Stark shift of cyclopentanone at 60 kV/cm

Treat cyclopentanone (SMILES O=C1CCCC1), in one puckered conformation, as a rigid rotor with principal axes a, b and c, ignoring nuclear spin and any torsion or inversion (whose tunnelling can average away a component of a real dipole). Its calculated dipole (B3LYP/def2-SVPD) is 3.26 D along the a axis. With no angular momentum about the field, a state is a function of the field's direction n = (x, y, z) in the frame (a, b, c). In GHz, with its rounded rotational constants, a coupling of 0.5034 per D·kV/cm and L = −i n×∇ on the unit sphere,

H = 6.6 L_x² + 3.33 L_y² + 2.39 L_z² − 98.5x.

Bound its lowest eigenvalue E, and how well 60 kV/cm orients the dipole. All claims are about this model, not about experiment.

Bounds, including derived ones and any figure marked "at least", are rounded outwards (lower ones down, upper ones up). Gaps and percentages come from the printed bounds.

The field term alone gives E ≥ −98.5. To use the kinetic energy, take Barta's bound E ≥ min Hψ/ψ with ψ = exp(k·n). The linear part of this local energy is (5.72k_x − 98.5)x, when k_y = k_z = 0, and the rest is −6.6(n×k)_x² − 3.33(n×k)_y² − 2.39(n×k)_z². Cancelling the linear part, with k ≈ (17.2, 0, 0), proves E ≥ −988, worse than before. The better choice k = (3.6, 0, 0) has

Hψ/ψ ≈ −77.908x − 30.974y² − 43.157z².

Add 43.16(x² + y² + z² − 1), which is zero, and complete the squares:

43.16(x − 0.9025)² + 12.19y² + 0.0032z² − 78.318.

Done in exact fractions, this gives E ≥ −78.32.

From above, k = (4.2, 0, 0) has |⟨n⟩| = coth 2|k| − 1/(2|k|) = 0.8809525, with |k| = 4.200000, and energy (0.8809525/4.200000)(2.86·4.2² − 98.5·4.2). Hence E ≤ −76.191.

For a convergent ladder, keep the spherical harmonics up to J, and within the rest replace the field term by its minimum, −98.5. That lowers H and leaves only shell J + 1 coupled; higher shells lie above 2.39(J + 2)(J + 3) − 98.5. At J = 0 the coupled levels solve E = −98.5²/[3(−92.78 − E)], the rest of shell 1 lies at −89.51 and −88.57, and the bound is the least of all these.

J | lower | Ritz (upper) | gap/|E| | time
0 | −120 | 0 | 157% | 5 ms
1 | −111 | −54 | 75% | 5 ms
2 | −98 | −70 | 37% | 6 ms
3 | −82.3 | −74.8 | 9.8% | 6 ms
4 | −76.71 | −76.04 | 0.88% | 8 ms
5 | −76.279 | −76.235 | 0.058% | 8 ms
6 | −76.2565 | −76.2541 | 0.0031% | 10 ms
7 | −76.255503 | −76.255416 | 0.00011% | 10 ms
8 | −76.255473 | −76.255469 | 5.2×10⁻⁶% | 20 ms

So the exponentials miss E by 2.7% from below and 0.085% from above, and the ladder passes them at J = 4 and J = 5. Second-order perturbation theory, −(98.5²/5.72)/3 = −565, is too low by at least 480. Harmonic libration about the field, with quanta 21.70 and 25.61, gives half their sum less 98.5, or −74.85, too high by at least 1.4.

E is concave in the field, and its slope against the relative field is −98.5⟨cos⟩, for the angle between dipole and field. At 59.4 and 60.6 kV/cm it is at least −75.38925 and −77.1223, against at most −76.25546 midway. So (−75.38925 + 76.25546)/0.01 ≤ 98.5⟨cos⟩ ≤ (−76.25546 + 77.1223)/0.01, and for cyclopentanone ⟨cos⟩ lies in [0.87940, 0.88005]. The next eigenvalue of this H, 5.72 above E without a field, lies in [−50.59486, −50.59479] by the last row's matrices, which is 25.6606 to 25.6607 above it.

Gaps and ratios use the printed bounds unless stated. Intermediate decimals and uncertified values are each rounded from full precision, but the libration estimate uses the printed ones. The comparisons with E use the table's best bounds, which are tighter than the worked exponentials'.